Lower bounds from smaller clusters, for p π⁺ π⁻ π⁻

Four point charges move in continuous three-dimensional space, with H = Σ pᵢ²/2mᵢ + Σᵢ<ⱼ qᵢqⱼ/rᵢⱼ and ħ = 1. Particles 1 to 4 are p, π⁺, π⁻, π⁻, with charges +1, +1, −1, −1 and masses 8.88, 1.321, 1.321, 1.321 in muon masses, so that energies are in muonic hartree. Only Coulomb forces act, and nothing decays. E is the bottom of the spectrum, at zero total momentum, with identical particles symmetric in space. Labels such as 13 name groups of particles. Bound E by splitting H.

Bounds are rounded outwards (lower ones down, upper ones up), with each ν in the sums over pairs rounded down. Gaps, and percentages of them, come from the printed numbers.

If H is split into pieces, E is at least the sum of their ground energies. An attraction −g/r with kinetic energy νk²/2, where the momentum k is conjugate to the separation, has the ground energy −g²/(2ν). An isolated pair has ν = 1/mᵢ + 1/mⱼ:
attracting pairs | g | ν | energy alone
13, 14 | 1 | 1/8.88 + 1/1.321 | −0.5750
23, 24 | 1 | 1/1.321 + 1/1.321 | −0.3303

Drop the repulsions (12, 34) and divide each particle's kinetic energy equally among its attractions. Rounded down, the pairs get ν₁₃ = ν₁₄ = 0.4348; ν₂₃ = ν₂₄ = 0.7570, so E ≥ −½[2 × 1/0.4348 + 2 × 1/0.7570] ≥ −3.6210. Better, particle 1 gives 0.5 to 13 and 0.5 to 14; 2 gives 0.5 to 23 and 0.5 to 24; 3 gives 0.71 to 13 and 0.29 to 23; 4 gives 0.71 to 14 and 0.29 to 24. Then ν₁₃ = ν₁₄ = 0.5937; ν₂₃ = ν₂₄ = 0.5980, and E ≥ −½[2 × 1/0.5937 + 2 × 1/0.5980] ≥ −3.3566.

At zero total momentum p₁ can be eliminated, and any combination Σcₙpₙ with cⱼ − cᵢ = 1 (and c₁ = 0) is conjugate to the separation of i and j. A semidefinite program picks
k₁₃ = 0.333p₂ + p₃ + 0.137p₄, ν₁₃ = 0.707
k₁₄ = 0.333p₂ + 0.137p₃ + p₄, ν₁₄ = 0.707
k₂₃ = −0.617p₂ + 0.383p₃ − 0.113p₄, ν₂₃ = 0.933
k₂₄ = −0.617p₂ − 0.113p₃ + 0.383p₄, ν₂₄ = 0.933
To three decimals, Σνk² is 0.867p₂² + 0.869p₃² + 0.869p₄² + 0.225p₂·p₃ + 0.225p₂·p₄ + 0.226p₃·p₄, and twice the kinetic energy is 0.87p₂² + 0.87p₃² + 0.87p₄² + 0.225p₂·p₃ + 0.225p₂·p₄ + 0.225p₃·p₄. Unrounded, the latter minus the former is positive semidefinite. So E ≥ −½[2 × 1/0.707 + 2 × 1/0.933] ≥ −2.4863.

A triple can also keep part of a repulsion. Each takes a positive part of the kinetic form, which fixes its three ν (rounded here, with their shares of the isolated values; the rest of each is spent in triples that lack that pair). Its energy is at least inf (hφ)/φ for its Hamiltonian h and any φ > 0 (Barta). Here log φ is a polynomial of 255 terms in compactified distances, and Bernstein expansions verify the infimum. With optimized shares:
134: potential −0.61/r₁₃ − 0.61/r₁₄ + 0.66/r₃₄, with ν₁₃ = 0.4557 (52%), ν₁₄ = 0.4557 (52%), ν₃₄ = 0.4498 (30%). Its pair 13 alone would have −0.4083, and the triple is above −0.41384.
234: potential −0.36/r₂₃ − 0.36/r₂₄ + 0.34/r₃₄, with ν₂₃ = 0.5192 (34%), ν₂₄ = 0.5192 (34%), ν₃₄ = 0.0230 (1.5%). Its pair 23 alone would have −0.1248, and the triple is above −0.14982.
123 (and likewise 124): potential −0.39/r₁₃ − 0.64/r₂₃ + 0.5/r₁₂, with ν₁₃ = 0.3941 (45%), ν₂₃ = 0.8069 (53%), ν₁₂ = 0.1144 (13%). Its pair 23 alone would have −0.2538, and the triple is above −0.25674.
So E ≥ −0.41384 − 0.14982 − 2 × 0.25674 ≥ −1.0772.

Alternatively, keep all six forces. At each distance R of its nuclei, a hydrogen molecule's electrons lie above the clamped curve W(R), which includes 1/R and is bounded below separately. Let −ε(s) be the resulting lower bound on the nuclear motion sk²/2 + W, so that ε(0) = 1.1746. Let 3 and 4 play the molecule's electrons, with an inverse mass of at least a = 0.757, and keep only the relative motion of 1 and 2, whose inverse masses, rounded down, add up to ν = 0.8696. Scaling gives s = ν/a ≥ 1.1, and E ≥ −ε/a = −1.0118/0.757 ≥ −1.3366. Better, give a share θ of the whole potential to this molecule, with a = 0.7547, and the rest to a second, of opposite charges, in which 1 and 2 play the electrons, with inverse mass b = 0.1126. What is left lets the nuclei vibrate with s = (0.8696 − 2b)/a ≥ 0.85 and (1.514 − 2a)/b ≥ 0.04. So E ≥ −1.0118θ²/a − 1.1181(1 − θ)²/b, whose maximum, near θ = 0.881, is at least −1.1812. The value ε = 1.0118 isn't set by the well, but is all that is proved about W beyond R = 170.

From above, 200 correlated Gaussians give E ≤ −0.9433, in ball arithmetic. Relative to that energy:
pieces | E ≥ | gap | seconds
pairs, equal shares | −3.6210 | 284% | –
pairs, tuned shares | −3.3566 | 256% | –
pairs, mixed momenta | −2.4863 | 164% | 0.02
triples | −1.0772 | 14% | 59
one hydrogen molecule | −1.3366 | 42% | –
two hydrogen molecules | −1.1812 | 25% | –
Thus −1.0772 ≤ E ≤ −0.9433, from the row for triples. Triples close 91% of the gap that pairs leave.

The rest is uncertified. The triples' own trial energies add up to −1.0679, so up to about 6.9% of their gap comes from bounding them, and the rest from the splitting. With the repulsions dropped, the best triples would give about −2.40. In the Gaussian state the repulsion is 0.411 (12) and 0.425 (34), or 54% of the pairs' gap of 1.5430. Each triple's mean in that state exceeds its bound. The last column is the loss, relative to |E|, of the best splitting without that triple and its copies.
triple | mean | excess, over all copies | loss without it
134 | −0.37632 | 0.03752 | 26%
234 | −0.11381 | 0.03601 | 14%
123 (×2) | −0.22662 | 0.06024 | 63%

The relaxations' optimal ⟨1/r⟩, beside the Gaussian state's:
pairs | coupling | pairs' optimum | triples' optimum | Gaussians
12 | +1 | dropped | 0.38 | 0.411
13, 14 | −1 | 1.41 | 0.85 | 0.828
23, 24 | −1 | 1.07 | 0.58 | 0.533
34 | +1 | dropped | 0.34 | 0.425